Two equal rooms joined by one door

The hard box 0 < x < 12, 0 < y < 5 has a thin hard wall at x = 6, open for 0 < y < 4. Bound the lowest levels of the continuum −∇².

Bounds, including those on the lowest level's shift, are rounded outwards (lower ones down, upper ones up). Gaps and the shift come from the printed numbers.

Without the wall, the first levels are 169π²/3600 = 0.4633 and 61π²/900 = 0.66894. With the door shut, the first is 61π²/900 = 0.66894. At energy E, the mode sin qy with q = mπ/5 has κ = √(q² − E), and with unit value at the wall and zero at both ends, its slope drops there by D = 2κ coth 6κ.

Weinstein's method lowers the levels by relaxing ψ = 0 on the wall to the single condition ∫gψ dy = 0. Take g = 6 on (4, 4.25) and 1 on (4.25, 5), so that G = ∫g sin qy dy = [6 cos(4q) − 5 cos(17q/4) − cos(5q)]/q. At E = 0.497:

m | κ | D | G | G²/D ≤
1 | 0.31971i | −0.2316 | 0.9564 | −3.949
2 | 1.0403 | 2.081 | −1.659 | 1.323
3 | 1.748 | 3.496 | 1.929 | 1.065
4 | 2.4124 | 4.825 | −1.715 | 0.610
5 | 3.0615 | 6.123 | 1.103 | 0.199
6 | 3.7034 | 7.407 | −0.291 | 0.012
7 | 4.3414 | 8.683 | −0.474 | 0.026
8 | 4.977 | 9.954 | 0.975 | 0.096
9 | 5.611 | 11.22 | −1.083 | 0.105
10 | 6.244 | 12.49 | 0.796 | 0.051

The later terms add at most 0.388, for a total of at most −0.074. A negative total means that the constraint removes the one level below E, so λ₁ ≥ 0.497. From above, let ψ solve −∇²ψ = Eψ in each room. Across the door it is piecewise linear, with 0 at the ends and 3 at 2 and 2 at 3.5. Its transform is F = [13/6 sin(2q) + 10/3 sin(7q/2) − 4 sin(4q)]/q². At E = 0.508:

m | κ | D | F | F²D ≤
1 | 0.33648i | −0.3235 | 6.095 | −12.01
2 | 1.035 | 2.070 | 1.208 | 3.03
3 | 1.745 | 3.490 | −1.139 | 4.53
4 | 2.410 | 4.820 | 0.356 | 0.62
5 | 3.0597 | 6.119 | −0.338 | 0.70
6 | 3.702 | 7.404 | 0.117 | 0.11
7 | 4.340 | 8.680 | 0.316 | 0.87
8 | 4.976 | 9.952 | −0.3264 | 1.07
9 | 5.610 | 11.22 | 0.093 | 0.10
11 | 6.875 | 13.75 | −0.063 | 0.06

The modes that the table skips have F = 0. The later terms add at most 0.69, for a total of at most −0.23. This has the sign of ∫|∇ψ|² − Eψ², so λ₁ ≤ 0.508. With several functions of each kind the sums become matrices, whose negative eigenvalues count the levels. The first row below starts afresh, with a constant g on each piece of wall and a single hat function in each door, and later rows subdivide these, most finely near the wall's tips. Levels that the first row already fixes to within 0.05% are left out.

functions g, ψ | λ₁ | λ₃ | λ₅ | λ₁'s gap/shift | time
1, 1 | 0.490 to 0.527 | 1.037 to 1.074 | 1.72 to 1.84 | 22% | 0.1 s
3, 3 | 0.4977 to 0.5057 | 1.044 to 1.055 | 1.737 to 1.789 | 4.7% | 0.1 s
6, 7 | 0.4992 to 0.5009 | 1.046 to 1.048 | 1.740 to 1.746 | 1.0% | 0.2 s
13, 14 | 0.49975 to 0.49993 | 1.046 to 1.047 | 1.740 to 1.742 | 0.11% | 0.2 s

The shift of λ₁ from the shut room is 0.1690 to 0.1692, and the table divides by the first. This shift is also the splitting from the lowest odd state, since that ignores the door.